Weighted Anderson clusters for the spin-½ Heisenberg twisted AB₂ chain

Each cell n ∈ ℤ has spins aₙ, bₙ and cₙ of length ½ (ħ = 1), and

H = Σₙ [−aₙ·bₙ − cₙ·aₙ₊₁ + 1.5 (aₙ·cₙ + bₙ·aₙ₊₁)].

Bound the ground-state energy per cell, e, by sharing each coupling among its copies in a finite cluster, equally and then optimally.

Gaps and percentage ranges come from the printed, rounded bounds, and the ranges are rounded outwards (lower ends down, upper ends up).

If the translates of K add up to H, then e is at least K's lowest level. All bounds are verified and rounded outwards. On the consecutive sites a₁, b₁, c₁, a₂ (written a₁…a₂), equal shares give

K = −a₁·b₁ − c₁·a₂ + (3/2) (a₁·c₁ + b₁·a₂).

For total spin 0, with a₁ + b₁ of length 0 or 1, the matrix is [[3/2, −3√3/4], [−3√3/4, −2]]. The sectors of K begin at −(1 + 2√19)/4 ≈ −2.4294 for total spin 0 (2 multiplets), −1.25 for 1 (3) and 0.25 for 2 (1). So e ≥ −2.430.

On a₁…a₃, equal shares give

K = −(1/2) (a₁·b₁ + a₂·b₂ + c₁·a₂ + c₂·a₃) + (3/4) (a₁·c₁ + a₂·c₂ + b₁·a₂ + b₂·a₃).

The sectors of K begin at −2.0553 for total spin ½ (14 multiplets), −1.422 for 3/2 (14), −0.688 for 5/2 (6) and 0.25 for 7/2 (1). So e ≥ −2.056.

The lowest multiplet has ⟨a₁·b₁⟩ = 0.164 and ⟨a₂·b₂⟩ = 0.141; ⟨c₁·a₂⟩ = 0.141 and ⟨c₂·a₃⟩ = 0.164; ⟨a₁·c₁⟩ = −0.69 and ⟨a₂·c₂⟩ = −0.48; ⟨b₁·a₂⟩ = −0.48 and ⟨b₂·a₃⟩ = −0.69. To first order, moving part of a positive coupling to a copy with a higher mean, or of a negative coupling to a copy with a lower mean, raises the level. Optimizing and rounding gives

K = −0.3 a₁·b₁ − 0.7 a₂·b₂ − 0.7 c₁·a₂ − 0.3 c₂·a₃ + 0.1 a₁·c₁ + 1.4 a₂·c₂ + 1.4 b₁·a₂ + 0.1 b₂·a₃.

The sectors of K begin at −1.863 for total spin ½, −1.718 for 3/2, −1.442 for 5/2 and 0.25 for 7/2. So e ≥ −1.863.

Matrix-product states of bond dimension χ give e ≤ −1.521 (χ = 2), −1.778 (χ = 4), −1.794 (χ = 8), −1.796 (χ = 16) and −1.797 (χ = 32 to 48). For 13 of the 29 clusters tried, picked by their results, the table has the lower bound with equal shares, that level's total spin, and the bound with optimized shares. A gap is the distance to −1.797 as a fraction of |e| ≈ 1.797.

cluster | spins | states | equal shares | total spin | gap | optimized | gap | time
a₁…a₂ | 4 | 16 | −2.430 | 0 | 35% | −2.430 | 35% | 0.01 s
b₁…c₂ | 5 | 32 | −1.898 | ½ | 5.6% | −1.898 | 5.6% | 0.01 s
a₁…c₂ | 6 | 64 | −2.022 | 0 | 13% | −1.898 | 5.6% | 0.03 s
a₁…a₃ | 7 | 128 | −2.056 | ½ | 14% | −1.863 | 3.7% | 0.04 s
b₁…c₃ | 8 | 256 | −1.864 | 0 | 3.7% | −1.850 | 2.9% | 0.07 s
a₁…c₃ | 9 | 512 | −1.929 | ½ | 7.3% | −1.835 | 2.1% | 0.1 s
b₁…b₄ | 10 | 1024 | −1.909 | 1 | 6.2% | −1.834 | 2.1% | 0.2 s
b₁…c₄ | 11 | 2048 | −1.833 | ½ | 2.0% | −1.821 | 1.3% | 0.1 s
a₁…c₄ | 12 | 4096 | −1.901 | 0 | 5.8% | −1.821 | 1.3% | 0.7 s
b₁…a₅ | 12 | 4096 | −1.901 | 0 | 5.8% | −1.821 | 1.3% | 0.7 s
c₁…b₅ | 12 | 4096 | −1.963 | 0 | 9.2% | −1.832 | 1.9% | 1 s
b₁…b₅ | 13 | 8192 | −1.882 | ½ | 4.7% | −1.820 | 1.3% | 2 s
b₁…c₅ | 14 | 16384 | −1.830 | 0 | 1.8% | −1.814 | 0.95% | 5 s

So −1.814 ≤ e ≤ −1.797. The lower bound comes from the row b₁…c₅, whose shares are listed below. Optimized, b₁…c₄ already beats the −1.830 of 14 spins with equal shares. The cluster c₁…b₅, which cuts a₁·c₁, b₁·a₂ on the left and a₅·c₅, b₅·a₆ on the right, leaves an optimized gap of 0.035, which is 1.5 times the 0.024 of b₁…a₅, which cuts a₁·b₁, a₁·c₁ on the left and a₅·b₅, a₅·c₅ on the right. On b₁…c₄ optimizing gains 0.012. With the rest kept equal, reweighting aₙ·bₙ and cₙ·aₙ₊₁ alone recovers 49% of the unrounded gain; aₙ·cₙ and bₙ·aₙ₊₁ alone, 18% (separate gains need not add up).

On b₁…c₅, the rounded shares below, listed from left to right, prove e ≥ −1.814. At the optimum, some state of the lowest level gives all copies of a term one mean. The means are uncertified.

term | copies' means at equal shares | new shares | common mean at the optimum | trial state
aₙ·bₙ | 0.18, 0.19, 0.18, 0.23 | −0.21, −0.42, −0.31, −0.06 | 0.190 | 0.184
cₙ·aₙ₊₁ | 0.23, 0.18, 0.19, 0.18 | −0.06, −0.31, −0.42, −0.21 | 0.190 | 0.184
aₙ·cₙ | −0.46, −0.47, −0.48, −0.50 | 0.2, 0.58, 0.56, 0.16 | −0.478 | −0.477
bₙ·aₙ₊₁ | −0.50, −0.48, −0.47, −0.46 | 0.16, 0.55, 0.59, 0.2 | −0.478 | −0.477

The classical energy is −1.25, so fluctuations deepen it by 43.7 to 45.2%. Linear spin-wave theory gives −1.6864, above [−1.814, −1.797].

With coupling J on aₙ·cₙ and bₙ·aₙ₊₁, the cluster a₁…a₃ has these rounded best shares. The upper bounds use χ ≤ 16.

J | equal-share bound | shares of aₙ·bₙ | cₙ·aₙ₊₁ | aₙ·cₙ | bₙ·aₙ₊₁ | e ≥ | e ≤
0.375 | −0.827 | −0.3, −0.7 | −0.7, −0.3 | 0.1, 0.275 | 0.3, 0.075 | −0.809 | −0.776
0.75 | −1.210 | −0.3, −0.7 | −0.7, −0.3 | 0.1, 0.65 | 0.7, 0.05 | −1.150 | −1.099
2.25 | −2.946 | −0.25, −0.75 | −0.75, −0.25 | 0.25, 2 | 2, 0.25 | −2.607 | −2.520
3 | −3.856 | −0.25, −0.75 | −0.75, −0.25 | 0.25, 2.75 | 2.75, 0.25 | −3.346 | −3.255